Weighted cluster bounds for the Hubbard model on a chain with four-rings, hexagons and four sites per cell at n = 1

Spin-½ electrons move on an infinite one-dimensional lattice with sites A, B, C and D in each cell. Each cell's bonds, with the far end's cell offset in brackets, are of three types:
  α: A–B, C–D
  β: A–C, B–D
  γ: B–D(1), C–A(1)
Each site has three bonds.

  H = −Σ_bonds t T_ij + Σ_sites (U/2) q_i²,

with T_ij = Σ_σ (c†_iσ c_jσ + h.c.) and q_i = n_i − 1. Here t = 1 and U = 2. There is n = 1 electron per site, and e is the ground-state energy per site. How well do clusters of 2 to 8 sites, and stars, bound e from below?

Bounds are rounded outwards (lower ones down, upper ones up), and levels are rounded down unless marked “about”. Gaps and percentages come from the printed numbers.

Single bonds. Sharing each site's terms equally among its bonds writes H as a sum of two-site operators h.
  α, 2 per cell: h = −T_12 + (1/3)(q_1² + q_2²). With N = 0 to 4 electrons the lowest levels are 2/3, −2/3, 1/3 − (1/3)√37 ≥ −1.6943, −2/3 and 2/3.
  β, 2 per cell: the same h as α.
  γ, 2 per cell: the same h as α.
The minima add, so e ≥ [2 × (−1.6943) + 2 × (−1.6943) + 2 × (−1.6943)]/4 ≥ −2.5415.

Stars. Give each site its own terms and half of each of its bonds. Its neighbours then enter through a single orbital 2, with hopping ½√(Σt²).
  Σt² = 3 × 1², so h = −√0.75 T_12 + q_1², with lowest levels 1, −0.5, 0.5 − 0.5√13 ≥ −1.3028, −0.5 and 1 for N = 0 to 4.
So e ≥ 4 × (−1.3028)/4 = −1.3028.

Upper bounds come from trial states. Uncorrelated sites, filled at random so as to minimize just the on-site terms, have energy 0. A Hartree–Fock state with no appreciable local spins and about equal densities on all sites gives e ≤ −1.0635. Matrix-product states of bond dimension 16, 40 and 100 give e ≤ −1.0978, −1.1172 and −1.1180. A gap is the distance from a lower bound to −1.1180, relative to the energy 1.1180 gained over the uncorrelated sites.

Anderson's clusters. Averaging a ground state over the lattice's symmetries keeps its energy and gives equivalent terms equal means. All sites are equivalent. So if a cluster operator h has the same total coefficient, for each type of term, as one cell of H, then 4e = ⟨h⟩, which is at least the lowest level λ of h over all sectors of particle number and Sᶻ. Particle–hole symmetry makes a chemical potential unnecessary. A cluster's means refer to the lowest state of h, or to a mixture if there are several. Several clusters (I, II, …) may share h, and then their λ add. In equal sharing, each of them counts once for every symmetric copy that it has per cell. The table gives the lower bound on e when each total is shared equally, and when the shares are optimized. Sites are named by position, so B1 is site B of cell 1.
row | sites | shape | bonds | largest sector | equal weights | optimized | gap | seconds
(a) | A0 B0 C0; A0 B0 D1 | path; path | 1α 1β; 1α 1γ | 9 | −1.8822 | −1.7869 | 60% | <0.1
(b) | A0 B0 C0 A1 | path | 1α 1β 1γ | 36 | −1.7877 | −1.7830 | 59% | <0.1
(c) | A0 B0 D0 D1 | star | 1α 1β 1γ | 36 | −1.4242 | −1.3028 | 17% | <0.1
(d) | A0 B0 C0 D0 A1 | 4-ring, one dangling site | 2α 2β 1γ | 100 | −1.4492 | −1.2755 | 14% | 0.1
(e) | A0 B0 C0 D0 A1 D1 | 4-ring, two dangling sites | 2α 2β 2γ | 400 | −1.2498 | −1.1960 | 7.0% | 0.2
(f) | A0 B0 C0 D0 A1 B1 D1 | 4-ring, two 6-rings | 3α 3β 2γ | 1225 | −1.3264 | −1.1939 | 6.8% | 2
(g) | B0 C0 A1 B1 C1 D1 A2 | 4-ring, three dangling sites | 2α 2β 3γ | 1225 | −1.2477 | −1.1892 | 6.4% | 1
(h) | A0 B0 C0 D0 A1 B1 C1 D1 | two 4-rings, four 6-rings | 4α 4β 2γ | 4900 | −1.2364 | −1.1853 | 6.0% | 3
With equal weights (d) and (f) each lose to some smaller cluster. Optimized, (e) with 6 sites beats every equal-weight row. At equal size, optimized (g) beats (f) despite having fewer bonds.

Number the sites as listed, from 1. Row (a) has bonds α 12, β 13 in I and α 12, γ 23 in II. Its optimized weights round to
  h on I = −T_12 − 2 T_13 + 1.48 q_1² − 0.03 q_2² + 0.55 q_3².
  h on II = −T_12 − 2 T_23 − 0.03 q_1² + 1.48 q_2² + 0.55 q_3².
With 0, 1, 2, … electrons the lowest levels are about 2.00, −1.26, −3.573, −3.574, −3.573, −1.26, 2.00 on I; 2.00, −1.26, −3.573, −3.574, −3.573, −1.26, 2.00 on II. The proved minima give e ≥ [−3.5740 − 3.5740]/4 = −1.7870. A separate certificate, not shown, has less rounded coefficients, and its own minima over all particle numbers give −1.7869.

Row (d) has bonds α 12 34, β 13 24, γ 35. Its optimized weights round to
  h = −0.28 T_12 − 1.72 T_34 − 1.72 T_13 − 0.28 T_24 − 2 T_35 + 0.1 q_2² + 3.31 q_3² + 0.59 q_5².
The levels are about 4.00, −1.29, −4.42, −4.83, −5.102, −5.102, −5.102, −4.83, −4.42, −1.29, 4.00. The proved minimum gives e ≥ −5.1019/4 ≥ −1.2755.

Row (e) has bonds α 12 34, β 13 24, γ 26 35. Its optimized weights round to
  h = −2(T_12 + T_34)/2 − 2(T_13 + T_24)/2 − 2(T_26 + T_35)/2 + 3.84(q_2² + q_3²)/2 + 0.16(q_5² + q_6²)/2.
The levels are about 4.00, 0.60, −2.36, −3.81, −4.758, −4.784, −4.784, −4.784, −4.758, −3.81, −2.36, 0.60, 4.00. The proved minimum gives e ≥ −4.7839/4 ≥ −1.1960.

Row (h) has bonds α 12 34 56 78, β 13 24 57 68, γ 28 35. In its certificate, h is the sum over rows of the coefficient times the average of the operators.
operators | equal share | mean at equal shares (uncertified) | optimized coefficient, rounded
q_i², total 4:
  q_1², q_4², q_6², q_7² | 1/2 | 0.24 | 0
  q_2², q_3², q_5², q_8² | 1/2 | 0.42 | 4
The terms that leave no choice add −2(T_12 + T_34 + T_56 + T_78)/4 − 2(T_13 + T_24 + T_57 + T_68)/4 − 2(T_28 + T_35)/2.
The levels are about 4.00, 1.59, −0.65, −2.25, −3.56, −4.16, −4.741, −4.741, −4.741, −4.741, −4.741, −4.16, −3.56, −2.25, −0.65, 1.59, 4.00. The proved minimum gives e ≥ −4.7412/4 = −1.1853. Equal weights let ⟨q_2²⟩ exceed ⟨q_1²⟩ by 0.18, and the optimum brings both to about 0.37.

Reweighting (h) gains 0.0511, or 43% of its gap at equal weights.

The gap 0.0673 of (h) splits among the terms of H by the difference of their uncertified means:
term | coefficient per site | mean in the bound | in the best trial state | part of the gap
T_ij on α bonds | −0.5 | 0.866 | 0.906 | −0.020
T_ij on β bonds | −0.5 | 0.866 | 0.906 | −0.020
T_ij on γ bonds | −0.5 | 1.372 | 1.205 | 0.084
q_i² | 1 | 0.367 | 0.390 | 0.023

Result: −1.1853 ≤ e ≤ −1.1180, a gap of 6.0%. The lower bound comes from row (h), as worked above. The best mean-field energy found, −1.0635, is too high by 0.0545 to 0.1218.